Casimir bounds for Ni₅Cu₃ as an 8-site fragment of the face-centred cubic lattice

Sites 1, 2, 3, 4, 8 are Ni²⁺ (s = 1); sites 5, 6, 7 are Cu²⁺ (s = 1/2). H = Σ J Sᵢ·Sⱼ over 16 bonds (model values, cm⁻¹):
J = 40 on 2–6, 3–7, 4–5, 4–6, 4–7, 5–8, 6–8, 7–8
J = −10 on 6–7
J = 4 on 1–2, 1–3, 1–4, 2–3, 2–4, 3–4, 4–8
Bound E₀, the lowest of its 1944 energies, by splitting H into solvable pieces.

Bounds are rounded outwards (lower ones down, upper ones up). Gaps, the slack and its shares come from the printed numbers.

If H is a sum of pieces, E₀ is at least the sum of their lowest eigenvalues. S(A) sums the spins on the sites A, so S(A)² = Σ s(s+1) + 2Σ Sᵢ·Sⱼ. Two such spins of sizes a and b, coupled to c (written a ⊗ b → c), have S(A)·S(B) = [c(c+1) − a(a+1) − b(b+1)]/2. Images are under (2 3)(6 7).

Minimizing each bond, E₀ ≥ −7×4×1×(1 + 1) − 8×40×(1/2)×(1 + 1) − 10×(1/2)×(1/2) = −378.5. That would need S₄·S(1,2,3,5,6,7,8) = −4×2 − 3×1 = −11, below its minimum −6.5.

A star is a site with some of its neighbours. A linear program shares the couplings among stars:
  2 S₄·S(1,2,3,5,6,7,8) ≥ −2×1×(11/2 + 1) = −13
  2 S₂·S(1,3,4,6) ≥ −2×1×(7/2 + 1) = −9; likewise S₃·S(1,2,4,7)
  2 S₈·S(4,5,6,7) ≥ −2×1×(5/2 + 1) = −7
  2 S₁·S(2,3,4) ≥ −2×1×(3 + 1) = −8
  38 S₆·S(2,4,8) ≥ −38×(1/2)×(3 + 1) = −76; likewise S₇·S(3,4,8)
  38 S₅·S(4,8) ≥ −38×(1/2)×(2 + 1) = −57
  −10 S₆·S₇ ≥ −10×(1/2)×(1/2) = −2.5
Pairs in several pieces get their full J: 2×2 = 4 on 1–2, 1–4, 2–3, 2–4, 4–8; 38 + 2 = 40 on 2–6, 4–5, 4–6, 5–8, 6–8 (and pairs equivalent by symmetry). So E₀ ≥ −13 − 2×9 − 7 − 8 − 2×76 − 57 − 2.5 = −257.5. No weights do better: ⟨Sᵢ·Sⱼ⟩ = −1.25 on 1–2, 1–3, 2–3; −1.5 on 1–4, 4–8; −1 on 2–4, 2–6, 3–4, 3–7, 5–8; −0.5 on 4–5, 4–6, 4–7, 6–8, 7–8; 0.25 on 6–7 obeys all such inequalities at this energy. But it makes S(1,2,3,4)² = 8 + 2×(−3×1.25 − 1.5 − 2×1) = −6.5, below its minimum 0.

Adding triangles and tetrahedra:
  2 S(1,2,3,4)² ≥ 0
  40 S₆·S(2,4,8) ≥ −40×(1/2)×(3 + 1) = −80; likewise S₇·S(3,4,8)
  2 S(4,5,8)² ≥ 2×(1/2)×(3/2) = 1.5
  36 S₅·S(4,8) ≥ −36×(1/2)×(2 + 1) = −54
  −10 S₆·S₇ ≥ −10×(1/2)×(1/2) = −2.5
Pairs in several pieces get their full J: 36 + 4 = 40 on 4–5, 5–8 (and pairs equivalent by symmetry). Subtract the squares' s(s+1) terms, 12×2 + 2×0.75 = 25.5. So E₀ ≥ −2×80 + 1.5 − 54 − 2.5 − 25.5 = −240.5. Bicliques such as S(2,4)·S(1,3,6) gain nothing.

S(A)², S(B)² and S(A)·S(B) commute, so mixed pieces are solvable too, bonded or not:
  4 S₁·S(2,3,4) + 0.5 S(2,3,4)² is least at 1 ⊗ 3 → 2: 4×(−4) + 0.5×12 = −10
  40 S₆·S(2,4,8) + 2.5 S(2,4,8)² is least at 1/2 ⊗ 3 → 5/2: 40×(−2) + 2.5×12 = −50 [2 images]
  −2 S₄·S(2,3) + 0.5 S(2,3)² is least at 1 ⊗ 2 → 3: −2×2 + 0.5×6 = −1
  40 S₅·S(4,8) − 3 S(4,8)² is least at 1/2 ⊗ 2 → 3/2: 40×(−1.5) − 3×6 = −78
  −5 S₈·S(2,3) + S(2,3)² is least at 1 ⊗ 2 → 3: −5×2 + 6 = −4
  −10 S₆·S₇ ≥ −10×(1/2)×(1/2) = −2.5
Pairs in several pieces get their full J: 2 + 2×1 = 4 on 2–3; 5 + 1 − 2 = 4 on 2–4; 5 − 5 = 0 on 2–8; 2×5 − 6 = 4 on 4–8 (and pairs equivalent by symmetry). Subtract the squares' s(s+1) terms, 13.5×2 = 27. So E₀ ≥ −10 − 2×50 − 1 − 78 − 4 − 2.5 − 27 = −222.5.

Any state's mean energy bounds E₀ from above. A collinear state with 2, 3, 4, 8 down frustrates 2–3, 2–4, 3–4, 4–8 and gives −8×20 − 3×4 − 2.5 + 4×4 = −158.5. In a coupled state Sᵢ acts as gᵢS(A) (projection theorem), with g = 1 at first. Joining A to B adds the energy K times the product S(A)·S(B), where K = Σ J gᵢgⱼ over the bonds between them:
  Align S(1,6) to 3/2: g = 1/3 for s = 1/2 and 2/3 for s = 1.
  Align S(4,8) to 2: g = 1/2, inner bonds 4×1 = 4.
  S(4,8) with S₅, 2 ⊗ 1/2 → 3/2: product (3.75 − 6 − 0.75)/2 = −1.5, K = 2×40×(1/2) = 40, energy −60; g scales by (6 − 1.5)/3.75 = 6/5 and −1/5.
  S₃ with S(4,5,8), 1 ⊗ 3/2 → 5/2: product (8.75 − 2 − 3.75)/2 = 1.5, K = 4×(3/5) = 2.4, energy 3.6; g scales by (2 + 1.5)/8.75 = 2/5 and 3/5.
  S(3,4,5,8) with S₇, 5/2 ⊗ 1/2 → 2: product (6 − 8.75 − 0.75)/2 = −1.75, K = 40×(2/5) + 2×40×(9/25) = 44.8, energy −78.4; g scales by (8.75 − 1.75)/6 = 7/6 and −1/6.
  S₂ with S(3,4,5,7,8), 1 ⊗ 2 → 3: product (12 − 2 − 6)/2 = 2, K = 4×(7/15) + 4×(21/50) = 266/75, energy 532/75; g scales by (2 + 2)/12 = 1/3 and 2/3.
  S(1,6) with S(2,3,4,5,7,8), 3/2 ⊗ 3 → 3/2: product (3.75 − 3.75 − 12)/2 = −6, K = 4×(1/3)×(2/3) + 4×(14/45)×(2/3) + 4×(7/25)×(2/3) + 40×(1/3)×(1/3) + 2×40×(7/25)×(1/3) − 10×(−1/9)×(1/3) = 1106/75, energy −88.48.
So E₀ ≤ 4 − 60 + 3.6 − 78.4 + 532/75 − 88.48 = −15914/75, with S = 3/2.

method | certified E₀ | relative gap to −218.46
16 bonds | ≥ −378.50 | 73%
+ 180 stars | ≥ −257.50 | 18%
+ 13 triangles and tetrahedra | ≥ −240.50 | 10%
+ 24 bicliques | ≥ −240.50 | 10%
7 pieces as above | ≥ −222.50 | 1.8%
SDP, ⟨O†O⟩ ≥ 0 for O linear in the spins (18 moments, <0.1 s) | ≥ −391.42 | 79%
SDP, O quadratic (199 moments, 0.1 s) | ≥ −218.98 | 0.24%
collinear | ≤ −158.50 | 27%
coupled | ≤ −212.18 | 2.9%
diagonalization (blocks ≤ 106, <0.1 s) | −218.47 to −218.46 | 0

Uncertified ⟨Sᵢ·Sⱼ⟩, averaged over images, in the ground state (coupled state in brackets): −1.333 (−1.289) on 1–2, −1.102 (−1.120) on 1–4, 0.927 (0.933) on 2–3, 0.878 (0.870) on 2–4, −0.654 (−0.683) on 2–6, −0.749 (−0.750) on 4–5, −0.650 (−0.595) on 4–6, 0.998 (1.000) on 4–8, −0.740 (−0.750) on 5–8, 0.215 (0.222) on 6–7, −0.652 (−0.595) on 6–8. The last split's slack, −218.46 + 222.5 = 4.04, divides among its pieces by how far their means in that state (from unrounded correlations) exceed their minima:
piece | mean | minimum | share with images
40 S₆·S(2,4,8) + 2.5 S(2,4,8)² | −49.44 | −50 | 28%
−5 S₈·S(2,3) + S(2,3)² | −2.93 | −4 | 26%
4 S₁·S(2,3,4) + 0.5 S(2,3,4)² | −9.39 | −10 | 15%
40 S₅·S(4,8) − 3 S(4,8)² | −77.54 | −78 | 11%
−2 S₄·S(2,3) + 0.5 S(2,3)² | −0.58 | −1 | 10%
−10 S₆·S₇ | −2.15 | −2.5 | 9%
Rounding makes the shares total 99%.

Diagonalization finds S = 3/2 for the ground state. It puts other total spins, led by 1/2, above −212.62, so at least 5.84 cm⁻¹ higher.